Is there a gap in a qutrit chain with the moves 01 ↔ 10, 02 ↔ 20 and 12 ↔ 21?

Each site of an infinite chain has the states |0⟩, |1⟩, |2⟩, and H = Σhᵢ, where hᵢ acts on 2 consecutive sites as 2P₁ + P₂ + P₃ + P₄, with orthogonal projectors on
P₁: |01⟩ − 2|10⟩
P₂: 2|02⟩ − 3|20⟩
P₃: |12⟩ + |21⟩
P₄: the span of |11⟩, |22⟩
Bound Δ, the infimum of the positive spectrum over all finite defects and domain walls between zero-energy states.

All bounds are rounded outwards (lower ones down, upper ones up). The factor after “at least” comes from the printed bounds, and is rounded down.

The moves conserve the counts N(1) and N(2). Up to period 3, the repeating pattern on which no term acts is 0.

Upper bounds. H maps a finite defect in such patterns only to other shapes and positions of it, and any positive level among these is at least Δ (z is the Bloch phase per step, tried at ±1). A search of hundreds of defects for low levels gave these examples:
- …000 1 000… only hops, in steps of 1. On it 5H = 10 − 4z − 4z⁻¹. At z = 1 this is 2/5.
- …000 2 000… only hops, in steps of 1. On it 13H = 13 − 6z − 6z⁻¹. At z = 1 this is 1/13.

On 3 sites, h₁+h₂ splits the strings on which it acts into connected classes:
001 010 100: [[2,−4,0], [−4,10,−4], [0,−4,8]]/5, eigenvalues 0, 6/5, 14/5
002 020 200: [[4,−6,0], [−6,13,−6], [0,−6,9]]/13, eigenvalues 0, 7/13, 19/13
011 101 110: [[7,−4,0], [−4,10,−4], [0,−4,13]]/5, characteristic polynomial (x − 2)(25x² − 100x + 59), eigenvalues (10 − √41)/5, 2, (10 + √41)/5
012 021 102 120 201 210: [[117,65,−104,0,0,0], [65,105,0,0,−60,0], [−104,0,248,−60,0,0], [0,0,−60,155,0,65], [0,−60,0,0,142,−104], [0,0,0,65,−104,273]]/130, characteristic polynomial x(338x⁵ − 2704x⁴ + 8021x³ − 10868x² + 6672x − 1491), eigenvalues 0, 0.565, 0.806, 1.45, 2.42, …
022 202 220: [[17,−6,0], [−6,13,−6], [0,−6,22]]/13, eigenvalues 7/13, 19/13, 2
111 (and 1 more with this spectrum): 2
112 121 211 (and 1 more with this spectrum): [[3,1,0], [1,2,1], [0,1,3]]/2, eigenvalues 1/2, 3/2, 2

Lower bounds. Let εₘ be the least nonzero level of m consecutive terms with open ends. Terms more than 1 apart commute, so their products are ≥ 0, and ‖h‖ ≤ 2. Squaring the block and adding its translates, as Knabe did, then gives Δ ≥ (mεₘ − 2)/(m − 1), which no length below makes positive. A semidefinite program also finds a γ for which H² − γH splits into positive m-term pieces and positive distant products, so Δ ≥ γ.
m | largest matrix | εₘ ≥ | in the class of | unknowns in the program | γ | seconds
2 | 6 | 1/2 | 112 | 5 | none | 0.03
3 | 12 | 0.3327 | 0122 | 47 | 0.0769230 | 0.1
4 | 30 | 0.2479 | 00122 | – | not run | 0.03
5 | 90 | 0.1990 | 000122 | – | not run | 0.06
6 | 210 | 0.1682 | 0000122 | – | not run | 0.2

A short certificate, checked exactly, is M = (26/43){h₁,h₂} + (17/43){h₂,h₃} + {h₁,h₃} + ΣᵢΣ_P aᵢ(P) g(P) Pᵢ ≥ 0, where h = Σg(P) P:
projector | g | a₁, a₂, a₃ | g − Σa
P₁ | 2 | 2/3, 2/3, 23/39 | 1/13
P₂ | 1 | 12/43, 6/13, 102/559 | 1/13
P₃ | 1 | −1/3, 1/2, 59/78 | 1/13
P₄ | 1 | 1/4, 1/2, 9/52 | 1/13
The anticommutators have total weight 1 at each distance up to 2, as in H², and farther terms commute and have products ≥ 0. So the translates of M add up to at most H² − (1/13)H, and Δ ≥ 1/13. On the tightest classes of connected states on which a term acts, M is
0002 0020 0200 2000: [[408,−1020,612,0], [−1020,3174,−3090,936], [612,−3090,4818,−2340], [0,936,−2340,1404]]/7267, eigenvalues 0 (×2), 0.218, 1.13
the 12 strings connected to 0012: eigenvalues 0, 0.00374, 0.0151, 0.333, 0.402, …
0022 0202 0220 2002 2020 2200: eigenvalues 0.000120, 0.212, 0.695, 1.14, …
the 12 strings connected to 0122: eigenvalues 0.000967, 0.225, 0.288, 0.671, …

The certificate meets the last defect's level, so Δ = 1/13 exactly. The level ε₆ exceeds Δ by a factor of at least 2.1.